Ising sawtooth chain, with J₁, J₂, J₃, J₄, J₅ and h

Each cell of an infinite sawtooth chain has spins a and b, each ±1. A prime marks a spin of the previous cell, and a double prime one of the cell before that. The energy is the sum over cells of w = J₁aa′ + J₂(ab + ab′) + J₃bb′ + J₄bb″ + J₅(ba′ + ab″) − h(a + b). Bound the least energy per cell, E₀, over all sequences, for (J₁, J₂, J₃, J₄, J₅, h) = (6, −3, 6, 6, 5, 15), (4, 4, 2, 4, 1, 7) and (−2, 1, 1, 2, 1, 4).

Write a cell (a, b) as U = ++, X = +−, Y = −+ or D = −−. A sequence is a walk v → v′ on 16 states, the last two cells, and w(x) is the cost of appending x. For any function u, u(v′) − u(v) telescopes, so E₀ ≥ min [w + u(v′) − u(v)] over all steps. Any cycle's mean cost is an upper bound, and the best u reaches the minimum mean cycle.

For (6, −3, 6, 6, 5, 15), no step is cheaper than appending U to XD, so E₀ ≥ −6 − 6 − 6 − 10 − 30 = −58. Let fₖ(v) = min [w + fₖ₋₁(v′)], with f₀ = 0, be the least cost of k steps from v.

v | w(U) | w(X) | w(Y) | w(D) | f₁ | f₂ | f₃ | f₄
UU | −8 | −6 | 12 | 2 | −8 | −34 | −64 | −86
UX | −14 | 12 | −6 | 8 | −14 | −58 | −80 | −92
UY | −30 | −8 | 14 | 24 | −30 | −38 | −66 | −94
UD | −36 | 10 | −4 | 30 | −36 | −66 | −74 | −100
XU | −30 | −4 | 10 | 24 | −30 | −38 | −64 | −94
XX | −36 | 14 | −8 | 30 | −36 | −66 | −74 | −100
XY | −52 | −6 | 12 | 46 | −52 | −60 | −86 | −116
XD | −58 | 12 | −6 | 52 | −58 | −88 | −96 | −122
YU | −8 | −6 | 12 | 2 | −8 | −34 | −64 | −86
YX | −14 | 12 | −6 | 8 | −14 | −58 | −80 | −92
YY | −30 | −8 | 14 | 24 | −30 | −38 | −66 | −94
YD | −36 | 10 | −4 | 30 | −36 | −66 | −74 | −100
DU | −30 | −4 | 10 | 24 | −30 | −38 | −64 | −94
DX | −36 | 14 | −8 | 30 | −36 | −66 | −74 | −100
DY | −52 | −6 | 12 | 46 | −52 | −60 | −86 | −116
DD | −58 | 12 | −6 | 52 | −58 | −88 | −96 | −122

Cutting the walk into free pieces of k steps gives E₀ ≥ min fₖ/k = −58, −44, −32, −61/2. Karp's algorithm finds the cycle (UUXD), which gives E₀ ≤ −43/2, leaving gaps of 50%, 31%, 14%, 12%. Gaps are relative to the full range of the energy per cell, from the minimum to the maximum mean cycle, 147/2. Take u = min [fₖ + (43/2)k] over k = 0 to 4. Then no excess Δ = w + u(v′) − u(v) + 43/2 is negative:

v | u | Δ(U) | Δ(X) | Δ(Y) | Δ(D)
UU | 0 | 27/2 | 0 | 25 | 1/2
UX | −31/2 | 29/2 | 26 | 1/2 | 0
UY | −17/2 | 0 | 13/2 | 71/2 | 31
UD | −23 | 0 | 63/2 | 10 | 59/2
XU | −17/2 | 0 | 21/2 | 63/2 | 31
XX | −23 | 0 | 71/2 | 6 | 59/2
XY | −61/2 | 0 | 61/2 | 111/2 | 75
XD | −45 | 0 | 111/2 | 30 | 147/2
YU | 0 | 27/2 | 0 | 25 | 1/2
YX | −31/2 | 29/2 | 26 | 1/2 | 0
YY | −17/2 | 0 | 13/2 | 71/2 | 31
YD | −23 | 0 | 63/2 | 10 | 59/2
DU | −17/2 | 0 | 21/2 | 63/2 | 31
DX | −23 | 0 | 71/2 | 6 | 59/2
DY | −61/2 | 0 | 61/2 | 111/2 | 75
DD | −45 | 0 | 111/2 | 30 | 147/2

Δ vanishes along XD → DU → UU → UX → XD, which repeats (UUXD), so E₀ = (2J₂ − 2J₄ − 2J₅ − h)/2 = −43/2. No other cycle ties. A cheapest fault, …(UUXD) UUDUUXD (UUXD)…, pays 1/2 on UU → UD. Now vary h ≥ 0 alone. As E₀ is concave, certificates at the crossings and limits (not shown) prove the whole table.

a ground state | E₀ | range
(UXD) | −18 | 0 ≤ h ≤ 8
(UUXD) | (−28 − h)/2 | 8 ≤ h ≤ 16
(UUD) | (−34 − 2h)/3 | 16 ≤ h ≤ 22
(UUX) | (10 − 4h)/3 | 22 ≤ h ≤ 28
(U) | 22 − 2h | h ≥ 28

For (4, 4, 2, 4, 1, 7), no step is cheaper than appending U to XD, so E₀ ≥ −4 − 2 − 4 − 2 − 14 = −26.

v | w(U) | w(X) | w(Y) | w(D) | f₁ | f₂ | f₃ | f₄
UU | 6 | −2 | −6 | 2 | −6 | −14 | −26 | −38
UX | −6 | −6 | −2 | 14 | −6 | −22 | −34 | −42
UY | −4 | −8 | 0 | 12 | −8 | −14 | −30 | −42
UD | −16 | −12 | 4 | 24 | −16 | −28 | −40 | −48
XU | −4 | 4 | −12 | 12 | −12 | −20 | −26 | −42
XX | −16 | 0 | −8 | 24 | −16 | −28 | −36 | −42
XY | −14 | −2 | −6 | 22 | −14 | −20 | −28 | −40
XD | −26 | −6 | −2 | 34 | −26 | −38 | −46 | −52
YU | 6 | −2 | −6 | 2 | −6 | −14 | −26 | −38
YX | −6 | −6 | −2 | 14 | −6 | −22 | −34 | −42
YY | −4 | −8 | 0 | 12 | −8 | −14 | −30 | −42
YD | −16 | −12 | 4 | 24 | −16 | −28 | −40 | −48
DU | −4 | 4 | −12 | 12 | −12 | −20 | −26 | −42
DX | −16 | 0 | −8 | 24 | −16 | −28 | −36 | −42
DY | −14 | −2 | −6 | 22 | −14 | −20 | −28 | −40
DD | −26 | −6 | −2 | 34 | −26 | −38 | −46 | −52

So E₀ ≥ min fₖ/k = −26, −19, −46/3, −13. Karp's algorithm finds the cycle (UYXX), which gives E₀ ≤ −21/2, leaving gaps of 35%, 19%, 11%, 5.6%. Gaps are relative to the full range, 89/2. Take u = min [fₖ + (21/2)k] over k = 0 to 4. Then no excess Δ = w + u(v′) − u(v) + 21/2 is negative:

v | u | Δ(U) | Δ(X) | Δ(Y) | Δ(D)
UU | 0 | 33/2 | 6 | 9/2 | 4
UX | −5/2 | 11/2 | 0 | 15/2 | 10
UY | 0 | 13/2 | 0 | 21/2 | 14
UD | −17/2 | 3/2 | 0 | 39/2 | 26
XU | −3/2 | 8 | 27/2 | 0 | 31/2
XX | −7 | 0 | 21/2 | 6 | 49/2
XY | −7/2 | 0 | 19/2 | 8 | 55/2
XD | −17 | 0 | 29/2 | 22 | 89/2
YU | 0 | 33/2 | 6 | 9/2 | 4
YX | −5/2 | 11/2 | 0 | 15/2 | 10
YY | 0 | 13/2 | 0 | 21/2 | 14
YD | −17/2 | 3/2 | 0 | 39/2 | 26
DU | −3/2 | 8 | 27/2 | 0 | 31/2
DX | −7 | 0 | 21/2 | 6 | 49/2
DY | −7/2 | 0 | 19/2 | 8 | 55/2
DD | −17 | 0 | 29/2 | 22 | 89/2

Δ vanishes along XX → XU → UY → YX → XX, which repeats (UYXX), so E₀ = (2J₅ − 2J₂ − 2J₄ − h)/2 = −21/2. No other cycle ties. A cheapest fault, …(UYXX) UYXUYXX (UYXX)…, pays 11/2 on YX → XU. Now vary h ≥ 0 alone.

a ground state | E₀ | range
(UYXD) | −8 | 0 ≤ h ≤ 2
(UYXX) | (−14 − h)/2 | 2 ≤ h ≤ 14
(UUXX) | −h | 14 ≤ h ≤ 16
(UUX) | (16 − 4h)/3 | 16 ≤ h ≤ 22
(U) | 20 − 2h | h ≥ 22

For (−2, 1, 1, 2, 1, 4), no step is cheaper than appending U to XX, so E₀ ≥ −2 − 1 − 2 − 8 = −13.

v | w(U) | w(X) | w(Y) | w(D) | f₁ | f₂ | f₃ | f₄
UU | −3 | −5 | 3 | 5 | −5 | −12 | −23 | −32
UX | −7 | −5 | 3 | 9 | −7 | −18 | −27 | −32
UY | −1 | 1 | −3 | 3 | −3 | −6 | −17 | −26
UD | −5 | 1 | −3 | 7 | −5 | −14 | −21 | −26
XU | −9 | −3 | 1 | 11 | −9 | −14 | −21 | −32
XX | −13 | −3 | 1 | 15 | −13 | −22 | −27 | −34
XY | −7 | 3 | −5 | 9 | −7 | −12 | −19 | −30
XD | −11 | 3 | −5 | 13 | −11 | −20 | −25 | −32
YU | −3 | −5 | 3 | 5 | −5 | −12 | −23 | −32
YX | −7 | −5 | 3 | 9 | −7 | −18 | −27 | −32
YY | −1 | 1 | −3 | 3 | −3 | −6 | −17 | −26
YD | −5 | 1 | −3 | 7 | −5 | −14 | −21 | −26
DU | −9 | −3 | 1 | 11 | −9 | −14 | −21 | −32
DX | −13 | −3 | 1 | 15 | −13 | −22 | −27 | −34
DY | −7 | 3 | −5 | 9 | −7 | −12 | −19 | −30
DD | −11 | 3 | −5 | 13 | −11 | −20 | −25 | −32

So E₀ ≥ min fₖ/k = −13, −11, −9, −17/2. Karp's algorithm finds the cycle (UUXX), which gives E₀ ≤ −8, leaving gaps of 24%, 14%, 4.8%, 2.4%. Gaps are relative to the full range, 21. Take u = min [fₖ + 8k] over k = 0 to 4. Then no excess Δ = w + u(v′) − u(v) + 8 is negative:

v | u | Δ(U) | Δ(X) | Δ(Y) | Δ(D)
UU | 0 | 5 | 0 | 11 | 13
UX | −3 | 3 | 0 | 14 | 16
UY | 0 | 7 | 6 | 5 | 11
UD | 0 | 2 | 3 | 5 | 11
XU | −1 | 0 | 3 | 10 | 20
XX | −6 | 0 | 5 | 15 | 25
XY | 0 | 1 | 8 | 3 | 17
XD | −4 | 0 | 9 | 7 | 21
YU | 0 | 5 | 0 | 11 | 13
YX | −3 | 3 | 0 | 14 | 16
YY | 0 | 7 | 6 | 5 | 11
YD | 0 | 2 | 3 | 5 | 11
DU | −1 | 0 | 3 | 10 | 20
DX | −6 | 0 | 5 | 15 | 25
DY | 0 | 1 | 8 | 3 | 17
DD | −4 | 0 | 9 | 7 | 21

Δ vanishes along XX → XU → UU → UX → XX, which repeats (UUXX), so E₀ = J₁ − J₄ − h = −8. No other cycle ties. A cheapest fault, …(UUXX) UXX (UUXX)…, pays 3 on XU → UX. Now vary h ≥ 0 alone.

a ground state | E₀ | range
(UXX) | (−13 − 2h)/3 | 0 ≤ h ≤ 1
(UUXX) | −4 − h | 1 ≤ h ≤ 7
(UUX) | (−5 − 4h)/3 | 7 ≤ h ≤ 10
(U) | 5 − 2h | h ≥ 10